Lowest level of a dodecomino with free and repulsive walls

A · · · ·
B C D E F
G H I J ·
K L · · ·

In the union of these 12 unit squares, a particle has the energy ∫|∇ψ|² + ∮αψ², so that ∂ψ/∂n + αψ = 0 on the boundary. Here α = 5 along the right of L, the right of J and the bottom of F; and α = 0 (free, or Neumann) on every other wall. Bound the lowest eigenvalue λ, in the continuum. How does λ respond to a change of one wall?

Bounds are rounded outwards (lower ones down, upper ones up). Gaps come from the printed bounds.

A constant ψ gives λ ≤ (5×3)/12 = 5/4. Along a straight run of squares, the energy per unit probability is at least the lowest level of an interval with the same length and end coefficients.

direction | runs | length | α at the ends | level ≥
along x | A | 1 | 0, 0 | 0
along x | BCDEF | 5 | 0, 0 | 0
along x | GHIJ | 4 | 0, 5 | 0.139
along x | KL | 2 | 0, 5 | 0.510
along y | ABGK | 4 | 0, 0 | 0
along y | CHL | 3 | 0, 0 | 0
along y | DI, EJ | 2 | 0, 0 | 0
along y | F | 1 | 0, 5 | 1.726

No square's two runs are cheaper than A's, so slicing gives only λ ≥ 0.

From above, try a piecewise bilinear ψ with these corner values:

20 20  ·  ·  ·  ·
19 17 11  7  3  2
16 14 10  6  1  0
13 11  5  6  1  ·
12 10  1  ·  ·  ·

Summed over A to L, ∫|∇ψ|² = (34 + 78 + 178 + 102 + 136 + 30 + 78 + 250 + 76 + 150 + 30 + 384)/6 = 763/3 and ∫ψ² = (13012 + 9840 + 6172 + 2652 + 718 + 96 + 6600 + 3724 + 1672 + 516 + 4776 + 1830)/36 = 12902/9. The integral of ψ² is 35/3 where α = 5. So λ ≤ 1407/6451 ≤ 0.2182.

Hersch's method gives each shared edge its own number p, and adds p∫ψ² over that edge to the energy on one side and −p∫ψ² on the other, which changes nothing in total. Each square then separates into intervals with these Robin coefficients at their ends (α at walls), and λ is at least the lowest square's level. The table gives each interval's two coefficients and its ground state, with rounded constants and coordinates measured within the square, and adds up the exact levels, each rounded down.

square | x ends: ground state | y ends: ground state | level ≥
A | (0, 0): 1 | (0.19, 0): cos(0.423(1−y)) | 0.178
B | (0, 0.23): cos(0.462x) | (0.19, −0.19): exp(0.19y) | 0.213 − 0.037 = 0.176
C | (−0.23, 0.33): sin(0.153(1−x) + 0.43) | (0.16, 0): cos(0.390(1−y)) | 0.023 + 0.151 = 0.174
D | (−0.33, 0.56): sin(0.205(1−x) + 0.35) | (0.14, 0): cos(0.366(1−y)) | 0.041 + 0.133 = 0.174
E | (−0.56, 1.05): sinh(0.290(1−x) + 0.28) | (0.29, 0): cos(0.514(1−y)) | −0.085 + 0.264 = 0.179
F | (−1.05, 0): cosh(1.24(1−x)) | (5, 0): cos(1.31(1−y)) | −1.541 + 1.726 = 0.185
G | (0, 0.25): cos(0.480x) | (0.17, −0.19): cosh(0.229y + 0.95) | 0.230 − 0.053 = 0.177
H | (−0.25, 0.15): cosh(0.377(1−x) + 0.42) | (0.63, −0.16): cos(0.564y − 0.84) | −0.143 + 0.318 = 0.175
I | (−0.15, 0.62): cos(0.570x + 0.26) | (0, −0.14): cosh(0.383y) | 0.324 − 0.147 = 0.177
J | (−0.62, 5): sin(0.714(1−x) + 0.14) | (0, −0.29): cosh(0.566y) | 0.509 − 0.321 = 0.188
K | (0, 0.41): cos(0.600x) | (0, −0.17): cosh(0.424y) | 0.359 − 0.181 = 0.178
L | (−0.41, 5): sin(0.981(1−x) + 0.19) | (0, −0.63): cosh(0.887y) | 0.962 − 0.788 = 0.174

Hence λ ≥ 0.174, set by C, D and L. Subdividing tightens this. Each row below uses the optimal p on its grid for the lower bound, and Rayleigh–Ritz with piecewise biquadratic functions for the upper one. Graded parts grow as 1:3:5:… from both ends.

parts per side | numbers p | functions | lower | upper | gap/upper | time
1 | 15 | 67 | 0.177 | 0.197 | 10% | 9 ms
2 equal | 78 | 229 | 0.1850 | 0.1941 | 4.7% | 20 ms
4 graded | 348 | 841 | 0.1899 | 0.1926 | 1.4% | 40 ms
8 graded | 1464 | 3217 | 0.19156 | 0.19225 | 0.36% | 0.1 s
16 graded | 6000 | 12577 | 0.19202 | 0.19221 | 0.099% | 0.8 s

With a single wall changed, the same two methods give these enclosures of λ, for seven of the ten walls.

wall | α | lower | upper
right of L | 5 → 0 | 0.07915 | 0.07920
bottom of F | 5 → 0 | 0.1729 | 0.1734
right of J | 5 → 0 | 0.1581 | 0.1588
bottom of IJ | 0 → ∞ | 0.2540 | 0.2554
right of F | 0 → ∞ | 0.1941 | 0.1945
bottom of KL | 0 → ∞ | 0.2726 | 0.2730
right of A | 0 → ∞ | 0.4173 | 0.4252